Coupled CH₃ tops in 1-chloro-2-methylpropane

In 1-chloro-2-methylpropane (SMILES CC(C)CCl), with the dihedral Cl–C–C–H near 180°, top 1 is a CH₃ on C and top 2 a CH₃ on C. Let φᵢ be top i's angle from the potential's minimum, right-handed about the bond that points out to it. With pᵢ = −i∂/∂φᵢ, yᵢ = 1 − cos 3φᵢ and sᵢ = sin 3φᵢ, the model on the torus is, in cm⁻¹,

H = 5.36p₁² + 5.36p₂² − 0.06p₁p₂ + 564y₁ + 564y₂ + 63y₁y₂ − 87s₁s₂.

The potential was fitted to MP2/def2-TZVP energies of relaxed structures (rms error 6 cm⁻¹), and the kinetic terms come from the moments of inertia; the rounded numbers define H. Each pᵢ is conserved modulo 3. Let E(σ₁,σ₂) be the lowest level with pᵢ ≡ σᵢ, and bound E(0,0), E(1,0), E(1,1) and E(1,−1) well enough to order them. All claims are about this model, not about experiment.

Bounds, including derived ones and the separated tops' levels, are rounded outwards (lower ones down, upper ones up), unless marked ≈. The percentage comes from the printed numbers.

First separate the tops, using −0.06p₁p₂ ≥ −0.03(p₁² + p₂²), 63y₁y₂ ≥ 0 and −87s₁s₂ ≥ −43.5(s₁² + s₂²). Then H ≥ h₁ + h₂, with h₁ = 5.33p₁² + 564y₁ − 43.5s₁² and h₂ the same for top 2. Plane waves with a bounded tail give their two lowest levels from below: h₁ has 105.376 and 312.429 for σ = 0, and 105.376 and 312.429 for σ = ±1. The sum of the two tops' lowest levels bounds a sector's lowest level. The smaller sum with one top excited, β, bounds its next level.

In every sector the separable bound is 210.752, and β = 417.805.

Against the upper bound E(0,0) ≤ 227.261894 found below, this is 16.5 too low (7.3% of E(0,0), in 300 ms), whereas the product state closest to the last Ritz vector below gives E(0,0) ≤ 227.75, 0.49 higher. Switching on one coupling at a time (uncertified), −0.06p₁p₂ moves the level by −0.00086 and leaves a slack of 0.62; 63y₁y₂ moves the level by 0.67 and leaves a slack of 0.67; −87s₁s₂ moves the level by −0.53 and leaves a slack of 15.

In waves with pᵢ = σᵢ + 3kᵢ, the diagonal is the kinetic energy plus 1191, and the elements for a step in (p₁, p₂) are −313.5 for ±(3, 0), −313.5 for ±(0, 3), 37.5 for ±(3, 3) and −6 for ±(3, −3). Keep |kᵢ| ≤ M. The Ritz vector's mean and variance, evaluated exactly, go into Temple's inequality with β. In the table it first beats the separable bound at M = 3, where it is 229.22 − 2120.6/(417.805 − 229.22) ≈ 218.0 for E(0,0). Differences between sectors are taken before the levels' bounds are rounded.

M | E(0,0) | E(1,0) − E(0,0) | E(1,1) − E(1,−1) | time
1 | [−1869, 383] | [−2558, 2255] | [−2966, 2976] | 10 ms
2 | [152, 250] | [−101, 100] | [−108, 108] | 10 ms
3 | [217, 230] | [−13, 12] | [−15, 15] | 30 ms
4 | [226.64, 227.35] | [−0.9, 0.8] | [−1.1, 1.1] | 40 ms
5 | [227.241, 227.264] | [−0.032, 0.024] | [−0.042, 0.042] | 60 ms
6 | [227.26152, 227.26193] | [−0.0007, 0.0005] | [−0.0009, 0.0009] | 90 ms
7 | [227.261890, 227.261895] | [0.1×10⁻⁵, 1.4×10⁻⁵] | [−1.1×10⁻⁵, 1.1×10⁻⁵] | 100 ms
8 | [227.261893, 227.261894] | [8.589×10⁻⁶, 8.670×10⁻⁶] | [−8×10⁻⁸, 8×10⁻⁸] | 200 ms
9 | [227.261893, 227.261894] | [8.6407×10⁻⁶, 8.6411×10⁻⁶] | [−3.9×10⁻¹⁰, 3.9×10⁻¹⁰] | 200 ms
10 | [227.261893, 227.261894] | [8.6409×10⁻⁶, 8.6410×10⁻⁶] | [−1.6×10⁻¹², 1.1×10⁻¹²] | 300 ms
11 | [227.261893, 227.261894] | [8.6409×10⁻⁶, 8.6410×10⁻⁶] | [−2.690×10⁻¹³, −2.631×10⁻¹³] | 400 ms
12 | [227.261893, 227.261894] | [8.6409×10⁻⁶, 8.6410×10⁻⁶] | [−2.6605×10⁻¹³, −2.6603×10⁻¹³] | 500 ms

The sign of E(1,0) − E(0,0) is fixed at M = 7 and the sign of E(1,1) − E(1,−1) is fixed at M = 11. The last row's bounds also put E(1,1) − E(1,0) in [8.6409×10⁻⁶, 8.6410×10⁻⁶], so the order in 1-chloro-2-methylpropane is E(0,0) < E(1,0) < E(1,1) < E(1,−1). The splitting E(1,0) − E(0,0) is 259.04 to 259.06 kHz. For independent tops the splittings would add; here the mean of E(1,±1) departs from that by an amount in [7.29×10⁻¹³, 7.30×10⁻¹³]. Alone, and uncertified, −0.06p₁p₂ would make E(1,1) − E(1,−1) equal to −1.3×10⁻¹³, and −87s₁s₂ to 1.9×10⁻¹⁴.

Gaps and ratios use the printed bounds unless stated. Intermediate decimals and uncertified values are each rounded from full precision. The conclusions use the row M = 12.